Local-energy lower bounds in the M = 0⁺ sector of charges −1, −1, +2 with masses 2, 1, 6 in a plane

Particles 1, 2 and 3 have charges −1, −1, +2 and masses 2, 1, 6, and move in a continuous plane, with 1/r potentials. With ħ = 1,
H = p₁²/4 + p₂²/2 + p₃²/12 − 2/r₁ − 2/r₂ + 1/r₁₂,
where r₁ and r₂ are measured from particle 3 and p₃ = −p₁ − p₂.
The M = 0⁺ sector has angular momentum 0 and even parity under reflection. Its continuum starts at E∞ = −12, the 1s energy of the pair (1, 3), whose reduced mass is 1.5. Bound the bottom E₁ of its spectrum from below without knowing any higher level, with gaps relative to the binding energy B = E∞ − E₁.

Bounds and the final range are rounded outwards (lower ends down, upper ends up). Gaps come from the printed numbers.

Barta's inequality. Take φ = exp(−S), which needn't be normalizable. Writing ψ = φf gives ⟨H⟩ = ∫ |φ|² Σᵢ|∇ᵢf|²/(2mᵢ) + ⟨Hφ/φ⟩, so E₁ is at least the infimum of the local energy Hφ/φ = V + Σᵢ(ΔᵢS − |∇ᵢS|²)/(2mᵢ). The poles of the potential V cancel if S's slope in each distance is exactly that pair's reduced mass times its attraction, divided by ½ (in a plane), here 1.5 × 2/0.5, (6/7) × 2/0.5 and −(2/3) × 1/0.5. That gives S₀ = 6r₁ + (24/7)r₂ − (4/3)r₁₂ and, with θᵢ the angle at particle i,
Hφ/φ = −424/21 + 4 cos θ₁ + (32/7) cos θ₂ − (24/7) cos θ₃.
This is least on a straight line, since a stationary triangle would need all three cosines' coefficients to share a strict sign. With particle 1, 2 or 3 in the middle it is −484/21, −508/21 or −172/21, so E₁ ≥ −508/21. Dropping the repulsion and p₃² gives −24, which is better. From above, 140 Hylleraas terms give E₁ ≤ −14.494, which sets the scale B ≈ 2.494.

Cubic corrections. Take S = S₀ + P/(ℓ² + r₁² + r₂²) with ℓ = 0.6, where the cubic P leaves those slopes unchanged wherever two particles meet. Hφ/φ is concave in P, so the best P solves a convex problem. Its terms were dropped one at a time, always the one least missed on a sample of triangles. The table admits them in the reverse order, and gives the best bound so far:
term added | E₁ ≥ | gap/B
r₁₂² | −508/21 | 3.9
r₁³ | −24.18 | 3.9
r₂³ | −20.83 | 2.5
r₂(r₁² − r₁₂²) | −19.01 | 1.8
r₁(r₂² − r₁₂²) | −18.49 | 1.6
r₁₂³ | −18.28 | 1.5
[r₁r₂(r₁ + r₂ − r₁₂) + r₁₂(r₁² + r₂²)/2] | −17.77 | 1.3
r₁₂(r₁² − r₂²) | −17.68 | 1.3
r₂² | −17.58 | 1.2
r₁² | −17.54 | 1.2
With all the terms, ℓ = 0.08 gives −19.54, ℓ = 0.2 gives −18.36 and ℓ = 1 gives −18.03.

Certificates. Clearing denominators turns Hφ/φ − E into a polynomial of degree 11, and its Bernstein coefficients are checked to be nonnegative on boxes of size and shape that cover all triangles, however large. With P's coefficients rounded, which can cost a little,
P = r₁₂² − 2.5r₁³ − 2.4r₂³ proves E₁ ≥ −20.85;
P = 0.78r₁₂² − 1.6r₁³ − 0.87r₂³ − 0.74r₂(r₁² − r₁₂²) proves E₁ ≥ −19.02;
P = 0.859r₁₂² − 2.6r₁³ − 1.81r₂³ − 0.97r₁₂³ − 1.05r₁(r₂² − r₁₂²) − 1.47r₂(r₁² − r₁₂²) + 0.245r₁₂(r₁² − r₂²) + 1.68[r₁r₂(r₁ + r₂ − r₁₂) + r₁₂(r₁² + r₂²)/2] proves E₁ ≥ −17.7. On a few triangles, the local energy of S₀ compares as follows with that for the last P, whose three parts use the unrounded slopes:
r₁, r₂, r₁₂ | Hφ/φ for S₀ | S's three slopes | V | terms linear in S | quadratic term | Hφ/φ
0.2, 0.4, 0.4 | −16.0 | 5.70, 2.36, 0.210 | −12.5 | 11.2 | −15.2 | −16.5
0.2, 0.4, 0.6 | −8.2 | 5.75, 2.46, 0.354 | −13.3 | 10.2 | −14.2 | −17.3
0.4, 0.2, 0.2 | −24.2 | 4.39, 3.35, −0.305 | −10.00 | 13.02 | −15.85 | −12.83
0.4, 2, 2 | −15.7 | 6.26, 1.31, 0.0927 | −5.50 | 5.35 | −14.36 | −14.51
0.6, 0.8, 1 | −14.1 | 4.81, 2.00, 0.420 | −4.8 | 1.8 | −11.5 | −14.5
0.8, 1, 0.2 | −23.0 | 4.97, 2.50, −0.785 | 0.5 | 0.7 | −14.4 | −13.2
1, 0.4, 0.8 | −20.1 | 3.16, 3.67, 0.404 | −5.75 | 6.34 | −12.68 | −12.09
1.2, 1.6, 2 | −14.1 | 4.86, 2.10, 0.0667 | −2.417 | 0.634 | −10.658 | −12.441

What holds the cubic bound down at ℓ = 0.6. The dual optimum (uncertified) is a distribution over the triangles where Hφ/φ is least. Each row merges nearby triangles and shows the heaviest:
weight | r₁, r₂, r₁₂
42% | 0.269, 0.404, 0.603
18% | 0.112, 0.112, ≈ 0 (flat)
17% | 0.035, 0.277, 0.242 (flat)
7% | 0.210, ≈ 0, 0.210 (flat)
6% | infinitely large, as 1.00 : 1.00 : ≈ 0 (flat)
6% | infinitely large, as 0.09 : 1.00 : 0.91 (flat)
4% | all others

Higher degrees. Take S = S₀ + P/(ℓ² + r₁² + r₂²)ⁿ, with P of degree 2n + 1 and ℓ from a coarse scan:
n | coefficients | ℓ | E₁ ≥ | gap/B | seconds
1 | 10 | 0.6 | −17.54 | 1.2 | 1
2 | 40 | 0.4 | −15.062 | 0.23 | 5
3 | 98 | 0.2 | −14.63 | 0.055 | 40
So −14.63 ≤ E₁ ≤ −14.494. The binding energy lies between 2.494 and 2.630.